Energy bounds for the spin-½ XX chain with bonds from the substitution A → ABBB, B → AA

An infinite chain has spins Sₙ of length ½ (ħ = 1). A bond of type A adds SˣₙSˣₙ₊₁ + SʸₙSʸₙ₊₁ to H, and one of type B adds 0.25 (SˣₙSˣₙ₊₁ + SʸₙSʸₙ₊₁). The letters are those of the infinite word that A → ABBB, B → AA generates. Bound the ground-state energy per site, e.

Bounds are rounded outwards (lower ones down, upper ones up). Gaps come from the printed bounds.

The word begins ABBBAAAAAAABBBABBBABBBAB. The letter counts transform by [[1, 2], [3, 0]], with leading eigenvalue 3, so A and B have frequencies 1/2 and 1/2. Counting longer words in the substituted ones gives theirs likewise. Share each term equally among the windows of three spins that hold it. H is the sum of the windows' operators, so e is at least the mean of their lowest levels.

bonds | frequency | operator | lowest level
AA | 1/3 | 0.5 (Sˣ₁Sˣ₂ + Sʸ₁Sʸ₂) + 0.5 (Sˣ₂Sˣ₃ + Sʸ₂Sʸ₃) | −√2/4 ≈ −0.3536
AB | 1/6 | 0.5 (Sˣ₁Sˣ₂ + Sʸ₁Sʸ₂) + 0.125 (Sˣ₂Sˣ₃ + Sʸ₂Sʸ₃) | −√17/16 ≈ −0.2577
BA | 1/6 | 0.125 (Sˣ₁Sˣ₂ + Sʸ₁Sʸ₂) + 0.5 (Sˣ₂Sˣ₃ + Sʸ₂Sʸ₃) | −√17/16 ≈ −0.2577
BB | 1/3 | 0.125 (Sˣ₁Sˣ₂ + Sʸ₁Sʸ₂) + 0.125 (Sˣ₂Sˣ₃ + Sʸ₂Sʸ₃) | −√2/16 ≈ −0.0884

So e ≥ −0.2333.

On four spins equal shares give −0.2403. Shares may depend on the word, if they still add up along the chain. These optimized and rounded ones do better:

bonds | frequency | operator | lowest level
AAA | 5/18 | 0.25 (Sˣ₁Sˣ₂ + Sʸ₁Sʸ₂) + 0.5 (Sˣ₂Sˣ₃ + Sʸ₂Sʸ₃) + 0.25 (Sˣ₃Sˣ₄ + Sʸ₃Sʸ₄) | −√2/4 ≈ −0.3536
AAB | 1/18 | 0.25 (Sˣ₁Sˣ₂ + Sʸ₁Sʸ₂) + 0.75 (Sˣ₂Sˣ₃ + Sʸ₂Sʸ₃) + 0.2 (Sˣ₃Sˣ₄ + Sʸ₃Sʸ₄) | −3√34/40 ≈ −0.4373
ABB | 1/6 | 0.05 (Sˣ₃Sˣ₄ + Sʸ₃Sʸ₄) | −0.025
BAA | 1/18 | 0.2 (Sˣ₁Sˣ₂ + Sʸ₁Sʸ₂) + 0.75 (Sˣ₂Sˣ₃ + Sʸ₂Sʸ₃) + 0.25 (Sˣ₃Sˣ₄ + Sʸ₃Sʸ₄) | −3√34/40 ≈ −0.4373
BAB | 1/9 | 0.2 (Sˣ₁Sˣ₂ + Sʸ₁Sʸ₂) + Sˣ₂Sˣ₃ + Sʸ₂Sʸ₃ + 0.2 (Sˣ₃Sˣ₄ + Sʸ₃Sʸ₄) | −√29/10 ≈ −0.5385
BBA | 1/6 | 0.05 (Sˣ₁Sˣ₂ + Sʸ₁Sʸ₂) | −0.025
BBB | 1/6 | 0.05 (Sˣ₁Sˣ₂ + Sʸ₁Sʸ₂) + 0.15 (Sˣ₂Sˣ₃ + Sʸ₂Sʸ₃) + 0.05 (Sˣ₃Sˣ₄ + Sʸ₃Sʸ₄) | −√13/40 ≈ −0.0901

So e ≥ −0.2300.

On five spins equal shares give −0.2255. These optimized and rounded ones do better:

bonds | frequency | operator | lowest level
AAAA | 2/9 | 0.15 (Sˣ₁Sˣ₂ + Sʸ₁Sʸ₂) + 0.35 (Sˣ₂Sˣ₃ + Sʸ₂Sʸ₃) + 0.35 (Sˣ₃Sˣ₄ + Sʸ₃Sʸ₄) + 0.15 (Sˣ₄Sˣ₅ + Sʸ₄Sʸ₅) | −(3 + √107)/40 ≈ −0.3336
AAAB | 1/18 | 0.15 (Sˣ₁Sˣ₂ + Sʸ₁Sʸ₂) + 0.35 (Sˣ₂Sˣ₃ + Sʸ₂Sʸ₃) + 0.5 (Sˣ₃Sˣ₄ + Sʸ₃Sʸ₄) + 0.1 (Sˣ₄Sˣ₅ + Sʸ₄Sʸ₅) | −0.3786
AABB | 1/18 | 0.15 (Sˣ₁Sˣ₂ + Sʸ₁Sʸ₂) + 0.35 (Sˣ₂Sˣ₃ + Sʸ₂Sʸ₃) + 0.15 (Sˣ₃Sˣ₄ + Sʸ₃Sʸ₄) + 0.1 (Sˣ₄Sˣ₅ + Sʸ₄Sʸ₅) | −0.2579
ABBB | 1/6 | 0 | 0
BAAA | 1/18 | 0.1 (Sˣ₁Sˣ₂ + Sʸ₁Sʸ₂) + 0.5 (Sˣ₂Sˣ₃ + Sʸ₂Sʸ₃) + 0.35 (Sˣ₃Sˣ₄ + Sʸ₃Sʸ₄) + 0.15 (Sˣ₄Sˣ₅ + Sʸ₄Sʸ₅) | −0.3786
BABB | 1/9 | 0.1 (Sˣ₁Sˣ₂ + Sʸ₁Sʸ₂) + 0.5 (Sˣ₂Sˣ₃ + Sʸ₂Sʸ₃) + 0.15 (Sˣ₃Sˣ₄ + Sʸ₃Sʸ₄) + 0.1 (Sˣ₄Sˣ₅ + Sʸ₄Sʸ₅) | −(2 + √113)/40 ≈ −0.3158
BBAA | 1/18 | 0.1 (Sˣ₁Sˣ₂ + Sʸ₁Sʸ₂) + 0.15 (Sˣ₂Sˣ₃ + Sʸ₂Sʸ₃) + 0.35 (Sˣ₃Sˣ₄ + Sʸ₃Sʸ₄) + 0.15 (Sˣ₄Sˣ₅ + Sʸ₄Sʸ₅) | −0.2579
BBAB | 1/9 | 0.1 (Sˣ₁Sˣ₂ + Sʸ₁Sʸ₂) + 0.15 (Sˣ₂Sˣ₃ + Sʸ₂Sʸ₃) + 0.5 (Sˣ₃Sˣ₄ + Sʸ₃Sʸ₄) + 0.1 (Sˣ₄Sˣ₅ + Sʸ₄Sʸ₅) | −(2 + √113)/40 ≈ −0.3158
BBBA | 1/6 | 0.05 (Sˣ₂Sˣ₃ + Sʸ₂Sʸ₃) | −0.025

So e ≥ −0.2192.

From above, cut the chain into blocks in symmetrized ground states, so that cut bonds average to zero. For example, open blocks have ground energies −0.500 for A, −0.125 for B, −1.118 for AAA, −0.800 for AAB, −0.637 for ABB, −0.559 for BAB and −0.280 for BBB. Optimized cuts give e ≤ −0.187 for blocks of up to 2 spins, −0.201 for 4, −0.203 for 6, −0.2106 for 8, −0.2116 for 10, −0.2119 for 12 and −0.2120 for 14. With up to six, the main blocks are ABBBA (33% of the spins), AAAAA (22%) and BBABB (22%). After 6 substitutions A and B become blocks of 862 and 596 spins that tile the chain with the frequencies of A and B. On them, matrix-product states of bond dimension 16 have energies of at most −190.28 and −120.67, so the mean energy over the mean length gives e ≤ −0.2132.

In the optimized lower bounds below, each window may pass to the next any operator on their common spins, which can beat the shares printed above. A gap is the distance to −0.2132, as a fraction of |e| ≈ 0.2132.

spins | words | equal shares | gap | optimized | gap | time
3 | 4 | −0.2333 | 9.4% | −0.2333 | 9.4% | 0.1 s
4 | 7 | −0.2403 | 13% | −0.229 | 7.4% | 0.5 s
5 | 9 | −0.2255 | 5.8% | −0.2187 | 2.6% | 1 s
6 | 11 | −0.228 | 6.9% | −0.2183 | 2.4% | 2 s

Hence −0.2183 ≤ e ≤ −0.2132. The lower bound comes from the optimized windows of six spins in this table, by a separate certificate that is not printed.